Lehmann's bounds on three ³Σu⁺ levels of H₇⁵⁺ (line, R = 2 bohr)

Two electrons move in the continuum around fixed nuclei: H(1), H(2), H(3), H(4), H(5), H(6) and H(7) lie on a line in that order, with spacing R, where R = 2. In atomic units Ĥ = h₁ + h₂ + 1/r₁₂, with h = −∇²/2 − 1/r_H(1) − 1/r_H(2) − 1/r_H(3) − 1/r_H(4) − 1/r_H(5) − 1/r_H(6) − 1/r_H(7). Energies omit the nuclear repulsion, 6·1/2 + 5·1/4 + 4·1/6 + 3·1/8 + 2·1/10 + 1/12 = 5.575. The point group is D∞h, of whose rotations about the z axis only multiples of 45° are used to sort the states. In the sector ³Σu⁺ (transforming like z), the levels are E₀ ≤ E₁ ≤ …, with each multiplet counted once. Enclose the lowest few together.

Energy bounds are rounded outwards (lower ones and ρ down, upper ones up), and certified gaps are rounded up. Heights above E₀ and their percentages come from the printed bounds.

The states of h below −1.23 are counted by the eigenvalues above 1 of its Birman–Schwinger kernel. Expanding that in 1995 Sturmians, with a bound on the rest, shows that eigenvalue number 15 is at most 0.995, so there are only 14: 5×σg + 3×σu + 2×πu + πg. Gaussian orbitals |i⟩ approximate those, and πg + πu + σu + σg more allow for correlation. Bounds on their residuals prove h ≥ Σ eᵢ|i⟩⟨i| − 1.23(1 − P), where P projects on all 20. These are the main ones used below, with their radius about the centre of charge, their mean inverse distance from each kind of centre (which shows where they sit) and their e:

orbital | √⟨r²⟩ | ⟨1/r_H(1)⟩ | ⟨1/r_H(2)⟩ | ⟨1/r_H(3)⟩ | ⟨1/r_H(4)⟩ | e
1σg | 2.07 | 0.18 | 0.31 | 0.61 | 0.81 | −2.4373
1σu | 3.13 | 0.23 | 0.45 | 0.60 | 0.40 | −2.2854
2σg | 3.81 | 0.29 | 0.53 | 0.37 | 0.51 | −2.1095
2σu | 4.30 | 0.36 | 0.47 | 0.42 | 0.33 | −1.9296
3σg | 4.4 | 0.39 | 0.34 | 0.44 | 0.50 | −1.7349
3σu | 5.3 | 0.50 | 0.38 | 0.29 | 0.26 | −1.4840

Without repulsion a configuration has its bare energy, the sum of its e. A state with an electron outside P is only known to lie above −2.4373 − 1.23 = −3.6673, a ceiling on every bound from these orbitals. Bazley's projection restores part of the repulsion: by Cauchy–Schwarz, 1/r₁₂ is at least the operator that is (Q r₁₂ Q)⁻¹ on a set Q of configurations and 0 elsewhere, so that replacement lowers every level.

Alone in Q, a configuration is lifted by 1/⟨r₁₂⟩, which is less than its true ⟨1/r₁₂⟩, while the others stay at their bare energies. The lowest few are:

sector | configuration | bare | ⟨r₁₂⟩ | bare + 1/⟨r₁₂⟩ | ⟨1/r₁₂⟩
³Σu⁺ | 1σg 1σu | −2.4373 − 2.2854 = −4.7227 | 4.257 | −4.49 | 0.276
³Σu⁺ | 1σu 2σg | −2.2854 − 2.1095 = −4.3949 | 5.400 | −4.21 | 0.250
³Σu⁺ | 1σg 2σu | −2.4373 − 1.9296 = −4.3669 | 4.366 | −4.14 | 0.283
³Σu⁺ | 2σg 2σu | −2.1095 − 1.9296 = −4.0391 | 6.322 | −3.88 | 0.228
³Σu⁺ | 1σu 3σg | −2.2854 − 1.7349 = −4.0203 | 4.747 | −3.81 | 0.282
³Σu⁺ | 1σg 3σu | −2.4373 − 1.4840 = −3.9213 | 5.254 | −3.73 | 0.246
³Σu⁺ | 2σu 3σg | −1.9296 − 1.7349 = −3.6645 | 6.760 | −3.52 | 0.218

That projection supplies a ρ ≤ Eₙ. Take the lowest n Ritz functions ψ of K correlated Gaussians, with upper bounds λ and residuals r = (Ĥ − λ)ψ. If their matrix of (Ĥ − x)(Ĥ − ρ) has k negative eigenvalues, then at least k levels lie between x and ρ, so Eₙ₋ₖ > x. That is Lehmann's bound. Even with half its kinetic energy, h is certified to stay above −3.9. So with T the electrons' kinetic energy and any s > 0, Ĥ + c ≥ (T + s)/2 for c = 7.8 + s/2. Dividing the product by Ĥ + c gives a weighted bound, in which (ρ + c)μ takes the place of ‖r‖² when x is near λ, for a certified μ ≥ 2⟨r|(T + s)⁻¹|r⟩. For comparison, "one by one" estimates the gap from applying that to single functions from the top down, each taking as its ρ the better of the result for the level above and Bazley's bound on it.

³Σu⁺ has 6·4 (σg⊗σu) + 3·2 (πu⊗πg) = 30 configurations. With Q made from the lowest orbitals:

orbitals | size of Q | E₀ ≥ | E₁ ≥ | E₂ ≥ | E₃ ≥
2 | 1 | −4.4878 | −4.3949 | −4.3669 | −4.0391
3 | 2 | −4.4820 | −4.3669 | −4.1810 | −4.0391
4 | 4 | −4.4793 | −4.1763 | −4.1146 | −4.0203
7 | 6 | −4.4787 | −4.1708 | −4.1121 | −3.9213
14 | 17 | −4.4778 | −4.1687 | −4.1043 | −3.8317
18 | 21 | −4.4776 | −4.1685 | −4.1042 | −3.8315
20 | 30 | −4.4776 | −4.1685 | −4.1041 | −3.8315

Take n = 3, ρ = −3.832, s = 2 and c = 8.8. In brackets is each Ritz value's gap to its weighted lower bound, with both rounded outwards:

K | λ₀ | λ₁ | λ₂ | seconds
6 | −4.376 (2.906) | −4.017 (2.223) | −3.913 (1.227) | 0.5
12 | −4.412 (1.061) | −4.087 (1.308) | −4.025 (0.852) | 1.1
24 | −4.442 (0.246) | −4.129 (0.503) | −4.058 (0.522) | 2.1
48 | −4.452 (0.043) | −4.144 (0.148) | −4.073 (0.200) | 5.5
96 | −4.4541 (0.0084) | −4.148 (0.027) | −4.077 (0.043) | 21
192 | −4.4545 (0.0012) | −4.1491 (0.0036) | −4.0787 (0.0059) | 78

At K = 192, the certified gaps compare with the estimates from the matrix's diagonal alone:

level | ‖r‖²/(ρ − λ) | unweighted gap | μ(ρ + c)/(ρ − λ) | weighted gap | one by one
E₀ | 0.0718/0.6225 ≈ 0.12 | 0.12 | 0.000133·4.968/0.6225 ≈ 0.0011 | 0.0012 | 0.0021
E₁ | 0.0840/0.3171 ≈ 0.26 | 0.29 | 0.000227·4.968/0.3171 ≈ 0.0036 | 0.0036 | 0.017
E₂ | 0.0876/0.2467 ≈ 0.36 | 0.34 | 0.000288·4.968/0.2467 ≈ 0.0058 | 0.0059 | 0.0058

level | leading configurations (uncertified) | best enclosure | height above E₀
E₀ | 1σg 1σu 92%, 1σu 2σg 5% | [−4.4557, −4.4545] | —
E₁ | 1σu 2σg 80%, 2σg 2σu 7% | [−4.1527, −4.1491] | [0.3018, 0.3066] (±0.79%)
E₂ | 1σg 2σu 87%, 1σu 2σg 6% | [−4.0846, −4.0787] | [0.3699, 0.3770] (±0.95%)